A correlation in the repulsive lattice gas on a three-dimensional net with coordination 5 and 6

The infinite net has sites A, B, C and D in each cell (x,y,z). The bonds are A–A(1,0,0), A–B, A–B(1,1,0), A–D, A–D(0,0,−1), B–B(1,0,0), B–C, C–C(1,0,0), C–D(−1,0,0), C–D(0,−1,0), D–D(1,0,0) and their translates, where a bare letter means cell 0. Each site holds n = 0 or 1 particles. The Boltzmann weight has a factor (2/3)^(nᵢnⱼ) for each bond and (2/3)^nᵢ for each site. Bound ⟨nᵢnⱼ⟩ on sites A and B(1,1,0), averaged over the lattice's symmetries, in any periodic Gibbs state.

Bounds are rounded outwards (lower ones down, upper ones up), and the gaps between them come from the printed numbers.

Averaging over lattice symmetries keeps a state Gibbs. In a Gibbs state any finite set of free sites has Boltzmann probabilities given its boundary (the Dobrushin–Lanford–Ruelle equations), but the boundary's distribution is unknown. So any quantity's average lies between its least and greatest conditional mean, and terms that average to zero by symmetry may be added to it first. The tables give these conditional means, with one boundary state for each distinct row of means, and in each ⟨X⟩ is the wanted average.

Let site 0 = A be free, with the boundary 1 = A(1,0,0), 2 = A(−1,0,0), 3 = B, 4 = B(1,1,0), 5 = D, 6 = D(0,0,−1). Take X = (n₀n₃ + n₀n₄)/2, Y = n₀ and V = (n₁ + n₂ + n₅ + n₆)/4. By symmetry ⟨Y⟩ = ⟨V⟩.
boundary | odds 0:1 | X | Y | V | X − (1/7)(Y − V)
000000 | 3:2 | 0 | 2/5 | 0 | −0.057
000001 | 9:4 | 0 | 4/13 | 1/4 | −0.008
000011 | 27:8 | 0 | 8/35 | 1/2 | 0.039
000100 | 9:4 | 2/13 | 4/13 | 0 | 0.110
000101 | 27:8 | 4/35 | 8/35 | 1/4 | 0.117
000111 | 81:16 | 8/97 | 16/97 | 1/2 | 0.130
001100 | 27:8 | 8/35 | 8/35 | 0 | 48/245
001101 | 81:16 | 16/97 | 16/97 | 1/4 | 0.177
001111 | 243:32 | 32/275 | 32/275 | 1/2 | 0.171
010011 | 81:16 | 0 | 16/97 | 3/4 | 0.084
010111 | 243:32 | 16/275 | 32/275 | 3/4 | 0.149
011111 | 729:64 | 64/793 | 64/793 | 3/4 | 0.176
110011 | 243:32 | 0 | 32/275 | 1 | 0.126
110111 | 729:64 | 32/793 | 64/793 | 1 | 0.172
111111 | 2187:128 | 0.055 | 0.055 | 1 | 0.190
X is least at 000000, 000001 and three other rows, so ⟨X⟩ ≥ 0. X − (1/7)(Y − V) is greatest at 001100, so ⟨X⟩ ≤ 48/245.

Using every such identity gives a linear program for the boundary states' probabilities. Each row below adds one set of free sites, which replaces any that it contains. Gaps are relative to |⟨nᵢnⱼ⟩|, which is 0.0611 at the last row's midpoint.
region added | unknowns | ⟨nᵢnⱼ⟩ ≥ | ⟨nᵢnⱼ⟩ ≤ | gap | time
each single site | 60 | 0.023 | 0.084 | 99.8% | 0.02 s
B, C | 116 | 0.028 | 0.078 | 82% | 0.02 s
B, B(1,0,0) | 252 | 0.044 | 0.070 | 43% | 0.07 s
A, B | 724 | 0.056 | 0.067 | 18% | 0.4 s
B, C, B(1,0,0) | 1,536 | 0.0564 | 0.0657 | 15% | 3 s
B, C, B(1,0,0), C(1,0,0) | 1,584 | 0.0564 | 0.0657 | 15% | 2 s

In row 4, the range is [0.006, 0.113] from one region and its own symmetries alone, [0.053, 0.082] with identities between single sites and [0.055, 0.067] with those between pairs. With the weight (2/3)^(nᵢnⱼ) changed to w^(nᵢnⱼ), row 4 gives [0.013, 0.029] at w = 1/3, [0.030, 0.045] at w = 1/2, [0.086, 0.092] at w = 4/5 and [0.109, 0.112] at w = 7/8.